CH₃ torsion in 3-methylselenophene: the A–E splitting

The CH₃ group of 3-methylselenophene (SMILES Cc1cc[se]c1) turns about its C–C bond. In cm⁻¹, on 2π-periodic functions,

H = −5.5 d²/dφ² + V, V = 239(1 − cos 3φ)/2 − 9(1 − cos 6φ)/2.

V was fitted to MP2/def2-TZVP energies along a relaxed scan, and F = 5.5 comes from the reduced moment of inertia; the rounded numbers define H.

H mixes the waves exp(imφ) only within a class of m modulo 3. Let E_A and E_E be the lowest levels for m ≡ 0 and m ≡ 1, and bound δ = E_E − E_A. All claims are about this model, not about experiment.

Bounds, including derived ones, are rounded outwards (lower ones down, upper ones up). Widths, ratios and the difference of two Ritz values come from the printed numbers.

With c = cos 3φ, V = 110.5 − 119.5c + 9c² ≥ 0. The positive function exp(bc) has local energy Hψ/ψ = V + 49.5(bc − b²(1 − c²)). At b = 0.9 that is 70.405 − 74.95c + 49.095c², least at c = 0.763, so by Barta's inequality both levels are at least 41.79.

In plane waves the diagonal is 5.5m² + 115, and m is coupled to m ± 3 by −59.75 and to m ± 6 by 2.25. For E_E keep the 3 waves m = −2, 1, 4, whose diagonal entries are 137, 120.5, 203. The lowest eigenvector of this block is about (0.553, 0.776, 0.304), and gives E_E ≤ 54.5.

Since V ≥ 0 and E_E ≤ 54.5, on the omitted waves H − E_E is at least the diagonal matrix 5.5m² − 54.5, which is 83 at m = −5, 215 at m = 7, 297.5 at m = −8 and 495.5 at m = 10, and larger beyond. Eliminating them (a Schur complement) therefore takes at most Σₘ H_am H_mb/(5.5m² − 54.5) from the block, as a matrix in a and b. The corners lose 59.75²/83 + 2.25²/297.5 = 43.030 at m = −2 and 59.75²/215 + 2.25²/495.5 = 16.615 at m = 4; the off-diagonal entries beside them lose −1.62 and −0.625, and the diagonal loses 0.0845 at m = 1. With 38.1 subtracted from its diagonal, the lowered block has the positive pivots 55.87, 21.83, 0.51. So E_E ≥ 38.1.

Keeping more waves of least |m| in each class gives:

waves | E_A | E_E | δ | width/final δ | time
1 | ≤ 115.0 | ≤ 120.5 | no bound | – | 1 ms
3 | [44.25, 52.51] | [38.1, 54.5] | [−15, 11] | 230 | 8 ms
5 | [48.06, 48.18] | [48.12, 48.40] | [−0.06, 0.34] | 3.5 | 20 ms
7 | [48.09062, 48.09092] | [48.2042, 48.2056] | [0.1132, 0.1150] | 0.016 | 30 ms
9 | [48.0906639, 48.0906640] | [48.2044562, 48.2044569] | [0.1137922, 0.1137930] | 7.0×10⁻⁶ | 50 ms

With 1 wave the omitted floor, 49.5 at |m| = 3, is not above the rounded upper bound 115, so E_A has no Schur bound. Barta's bound misses E_A by 6.3, or 55 times δ, and the Schur bound overtakes it with 3 waves. The two levels' brackets separate with 7 waves. The difference of two Ritz values is no bound: with 3 waves it is 2.0. For 3-methylselenophene the splitting is 3.4114 to 3.4115 GHz, 0.0207 of the free rotor's value 5.5 cm⁻¹.

Changing one thing at a time:

change | waves | E_A | δ | lower end/0.1137922
CD₃ (F = 2.85) | 11 | [35.139, 35.140] | [0.003522, 0.003523] | 0.0310
CT₃ (F = 1.97) | 13 | [29.369, 29.370] | [0.0002899, 0.0002900] | 0.00255
cos 6φ term dropped | 11 | [51.002, 51.003] | [0.104813, 0.104814] | 0.921
coefficient 239 lowered to 200 | 9 | [43.200, 43.201] | [0.2073, 0.2074] | 1.82
coefficient 239 raised to 270 | 9 | [51.667, 51.668] | [0.07238, 0.07240] | 0.636

Without the term in cos 6φ H is Mathieu's operator with q = 239/49.5 ≈ 4.82828. The deep-well formula 297·√(2/π)·q^(3/4)·exp(−4√q) gives 0.1176, which is 1.12 times the certified 0.104813.

Gaps and ratios use the printed bounds unless stated. Intermediate decimals and uncertified values are each rounded from full precision. The final splitting is the row with 9 waves.